Sums of squares for a spin-½ chain with XXZ, ZXX, XX and YY terms

Each site n ∈ ℤ has a spin ½, with Pauli matrices Xₙ, Yₙ, Zₙ, and

H = Σₙ [−XₙXₙ₊₁Zₙ₊₂ − ZₙXₙ₊₁Xₙ₊₂ − 0.25 XₙXₙ₊₁ + 2 YₙYₙ₊₁].

Bound the ground-state energy per site, e, by writing H as a constant plus squares.

Bounds are rounded outwards (lower ones down, upper ones up). Gaps come from the printed numbers.

Term by term, e ≥ −4.25. Anticommuting terms do better, with a term shared among its translates where that helps: (−X₁X₂Z₃ − 0.25X₂X₃ + 2Y₃Y₄)² = 5.0625 and (−(1/3)Z₁X₂X₃ − (1/3)Z₂X₃X₄ − (1/3)Z₃X₄X₅)² = 1/3, so e ≥ −2.25 − √(1/3) ≥ −2.828.

A square A†A has a nonnegative mean, and a Pauli string's lies in [−1, 1]. Write ≃ for equality once summed over translates.
A = 11 + 8Y₂Y₃ − Y₁Y₃ − 5X₃X₄Z₅ − 3Z₃X₄X₅ has A†A = 220 − 16Y₁Y₂ + 176Y₂Y₃ − 22Y₁Y₃ + 30Y₃Y₅ − 110X₃X₄Z₅ − 66Z₃X₄X₅ ≃ 220 + 160Y₁Y₂ + 8Y₁Y₃ − 110X₁X₂Z₃ − 66Z₁X₂X₃.
B = 12 + 9Y₂Y₃ − 4X₃X₄ − Y₁Y₃ − 6Z₃X₄X₅ has B†B = 278 − 18Y₁Y₂ + 216Y₂Y₃ − 96X₃X₄ − 24Y₁Y₃ − 144Z₃X₄X₅ ≃ 278 − 96X₁X₂ + 198Y₁Y₂ − 24Y₁Y₃ − 144Z₁X₂X₃.
The summand of H is then ≃ 0.00909 A†A + 0.0026 B†B − 2.7226 − 0.0004 X₁X₂ + 0.0308 Y₁Y₂ − 0.01032 Y₁Y₃ − 0.0001 X₁X₂Z₃ − 0.02566 Z₁X₂X₃, so e ≥ −2.78988, after subtracting the sizes of the leftover strings.

Matrix-product states of bond dimension χ give e ≤ −2.287 (χ = 2), −2.366 (χ = 4), −2.435 (χ = 8), −2.439 (χ = 16) and −2.440 (χ = 32). From its unrounded means, the best has ⟨A†A⟩ = 26.4 and ⟨B†B⟩ = 32.48. With their weights these contribute 0.240 + 0.084 = 0.324 to its excess of about 0.350 over −2.78988, and the leftover strings the rest. The best product state found has −2.000, which puts the correlation energy at about 0.440. Gaps to −2.440 below are fractions of that.

A semidefinite program finds the best squares built from all strings, of limited length, in a window of sites, with leftover terms of H bounded by their size:

most factors | most sites spanned | window | strings | e ≥ | gap | time
1 | 1 | 4 | 13 | −4.25 | 411% | 0.02 s
1 | 1 | 12 | 37 | −4.25 | 411% | 0.02 s
2 | 2 | 4 | 40 | −2.837 | 90% | 0.02 s
2 | 2 | 10 | 112 | −2.720 | 64% | 0.1 s
2 | 3 | 6 | 100 | −2.677 | 54% | 0.1 s
3 | 3 | 4 | 112 | −2.679 | 54% | 0.08 s
3 | 3 | 6 | 208 | −2.676 | 54% | 0.6 s
2 | 3 | 10 | 184 | −2.621 | 41% | 0.5 s
3 | 3 | 8 | 304 | −2.542 | 23% | 3 s
3 | 4 | 6 | 397 | −2.676 | 54% | 3 s

So −2.542 ≤ e ≤ −2.440. The lower bound comes from the row (3, 3, 8), by a separate certificate that is not printed. The row (2, 3, 10) falls from −2.621 to −2.657 when the squares may not use Xₙ anywhere, −2.640 without XₙXₙ₊₁, −2.634 without Zₙ, −2.633 without ZₙYₙ₊₁, −2.633 without YₙZₙ₊₁, −2.630 without XₙYₙ₊₁, −2.630 without YₙXₙ₊₁ and −2.626 without XₙYₙ₊₂. Other strings, which it uses no more than these, were not tested.

uncertified mean | best row's optimum | trial state
XₙXₙ₊₁Zₙ₊₂ | 0.433 | 0.376
ZₙXₙ₊₁Xₙ₊₂ | 0.433 | 0.376
XₙXₙ₊₁ | 0.100 | 0.115
YₙYₙ₊₁ | −0.826 | −0.830
YₙYₙ₊₂ | 0.658 | 0.670